Sums of squares for a spin-½ chain with XXZ, ZXX, X and Z terms

Each site n ∈ ℤ has a spin ½, with Pauli matrices Xₙ, Yₙ, Zₙ, and

H = Σₙ [−XₙXₙ₊₁Zₙ₊₂ − ZₙXₙ₊₁Xₙ₊₂ + Xₙ − 0.25 Zₙ].

Bound the ground-state energy per site, e, by writing H as a constant plus squares.

Bounds are rounded outwards (lower ones down, upper ones up), but values after ≈ are rounded to the nearest. Gaps come from the printed numbers.

Term by term, e ≥ −3.25. Anticommuting terms do better, with a term shared among its translates where that helps: (−0.5X₁X₂Z₃ − 0.5X₂X₃Z₄ − 0.25Z₂)² = 0.5625 and (−Z₁X₂X₃ + X₁)² = 2, so e ≥ −0.75 − √2 ≥ −2.165.

A square A†A has a nonnegative mean, and a Pauli string's lies in [−1, 1]. Write ≃ for equality once summed over translates.
A = 3 + 2X₁ − 2Z₁X₂X₃ has A†A = 17 + 12X₁ − 12Z₁X₂X₃.
B = 2 − X₁X₂Z₃ − X₂X₃Z₄ − X₃X₄Z₅ has B†B = 7 − 4X₁X₂Z₃ − 4X₂X₃Z₄ − 4X₃X₄Z₅ ≃ 7 − 12X₁X₂Z₃.
C = 5 − 3Z₂ − 3X₁X₂Z₃ − 3X₂X₃Z₄ has C†C = 52 − 30Z₂ − 30X₁X₂Z₃ − 30X₂X₃Z₄ ≃ 52 − 30Z₁ − 60X₁X₂Z₃.
The summand of H is then ≃ (1/12) A†A + (1/24) B†B + (1/120) C†C − 257/120, so e ≥ −257/120 ≈ −2.1417.

A better choice:
D = 12 + 6X₃ − 3Z₃ + Z₂X₃ − Y₁Y₃ − 3Z₁X₂X₃ − X₂X₃Z₄ − 2Z₂X₃X₄ − 4Z₃X₄X₅ has D†D = 221 + 12Z₂ + 144X₃ − 72Z₃ − 4X₄ − 36Z₁X₂ + 24Z₂X₃ + 24X₄X₅ − 24Y₁Y₃ − 12X₂Z₄ + 4Y₂Y₄ − 24Z₂X₄ + 6Z₁Z₄ + 6X₁X₂Z₃ − 72Z₁X₂X₃ − 24X₂X₃Z₄ − 48Z₂X₃X₄ − 96Z₃X₄X₅ + 8X₂Y₃Y₄X₅ ≃ 221 + 140X₁ − 60Z₁ + 24X₁X₂ − 12Z₁X₂ − 12X₁Z₃ − 20Y₁Y₃ − 24Z₁X₃ + 6Z₁Z₄ − 18X₁X₂Z₃ − 216Z₁X₂X₃ + 8X₁Y₂Y₃X₄.
E = 12 + 6X₃ + 2X₂Z₃ + 2X₁Z₃ + Y₁Y₃ − 4X₁X₂Z₃ − 3X₂X₃Z₄ − 4X₃X₄Z₅ has E†E = 230 − 16X₁ − 16X₂ + 144X₃ + 8X₁X₂ + 48X₂Z₃ − 48X₄Z₅ + 48X₁Z₃ + 24Y₁Y₃ + 4Z₁X₃ − 36X₂Z₄ − 96X₁X₂Z₃ − 8Z₁X₂X₃ − 72X₂X₃Z₄ − 96X₃X₄Z₅ ≃ 230 + 112X₁ + 8X₁X₂ + 12X₁Z₃ + 24Y₁Y₃ + 4Z₁X₃ − 264X₁X₂Z₃ − 8Z₁X₂X₃.
F = 5Z₃ − 5X₂Z₃ + 6X₁Z₃ + 7Y₁Y₃ − 7X₁X₂Z₃ + Z₂X₃X₄ has F†F = 185 + 130X₁ − 134X₂ − 130X₁X₂ + 84Z₁X₃ − 98Z₁X₂X₃ − 10Y₂Y₃X₄ − 14X₁Y₂Y₃X₄ ≃ 185 − 4X₁ − 130X₁X₂ + 84Z₁X₃ − 10Y₁Y₂X₃ − 98Z₁X₂X₃ − 14X₁Y₂Y₃X₄.
The summand of H is then ≃ 0.00406 D†D + 0.00351 E†E + 0.00097 F†F − 1.88401 + 0.04236 X₁ − 0.0064 Z₁ + 0.00058 X₁X₂ + 0.04872 Z₁X₂ + 0.0066 X₁Z₃ − 0.00304 Y₁Y₃ + 0.00192 Z₁X₃ − 0.02436 Z₁Z₄ − 0.00028 X₁X₂Z₃ + 0.0097 Y₁Y₂X₃ + 0.0001 Z₁X₂X₃ − 0.0189 X₁Y₂Y₃X₄, so e ≥ −2.04697, after subtracting the sizes of the leftover strings.

Matrix-product states of bond dimension χ give e ≤ −1.822 (χ = 2), −1.8608 (χ = 4) and −1.8612 (χ = 8 to 32). From its unrounded means, the best has ⟨D†D⟩ = 7.4, ⟨E†E⟩ = 13.6 and ⟨F†F⟩ = 21. With their weights these contribute 0.030 + 0.048 + 0.020 = 0.098 to its excess of about 0.186 over −2.04697, and the leftover strings the rest. The best product state found has −1.7430, which puts the correlation energy at about 0.1182. Gaps to −1.8612 below are fractions of that.

A semidefinite program finds the best squares built from all strings, of limited length, in a window of sites, with leftover terms of H bounded by their size:

most factors | most sites spanned | window | strings | e ≥ | gap | time
1 | 1 | 4 | 13 | −3.031 | 990% | 0.01 s
1 | 1 | 12 | 37 | −3.031 | 990% | 0.02 s
2 | 2 | 4 | 40 | −1.995 | 113% | 0.02 s
2 | 2 | 10 | 112 | −1.938 | 65% | 0.3 s
2 | 3 | 6 | 100 | −1.874 | 11% | 0.2 s
3 | 3 | 4 | 112 | −1.995 | 113% | 0.1 s
3 | 3 | 6 | 208 | −1.8686 | 6.3% | 2 s
2 | 3 | 10 | 184 | −1.8667 | 4.7% | 2 s

So −1.8667 ≤ e ≤ −1.8612. The lower bound comes from the row (2, 3, 10), by a separate certificate that is not printed. The row (2, 3, 6) falls from −1.874 to −1.881 when the squares may not use Xₙ anywhere, −1.877 without XₙZₙ₊₁, −1.877 without ZₙXₙ₊₁, −1.876 without XₙZₙ₊₂, −1.876 without XₙYₙ₊₁, −1.876 without YₙXₙ₊₁, −1.875 without Zₙ and −1.875 without XₙXₙ₊₁. Other strings, which it uses no more than these, were not tested.

uncertified mean | best row's optimum | trial state
XₙXₙ₊₁Zₙ₊₂ | 0.477 | 0.466
ZₙXₙ₊₁Xₙ₊₂ | 0.477 | 0.466
Xₙ | −0.796 | −0.809
Zₙ | 0.468 | 0.477
XₙXₙ₊₁ | 0.604 | 0.622
ZₙXₙ₊₁ | −0.457 | −0.464
XₙZₙ₊₂ | −0.480 | −0.479
YₙYₙ₊₂ | 0.173 | 0.159
ZₙXₙ₊₂ | −0.480 | −0.479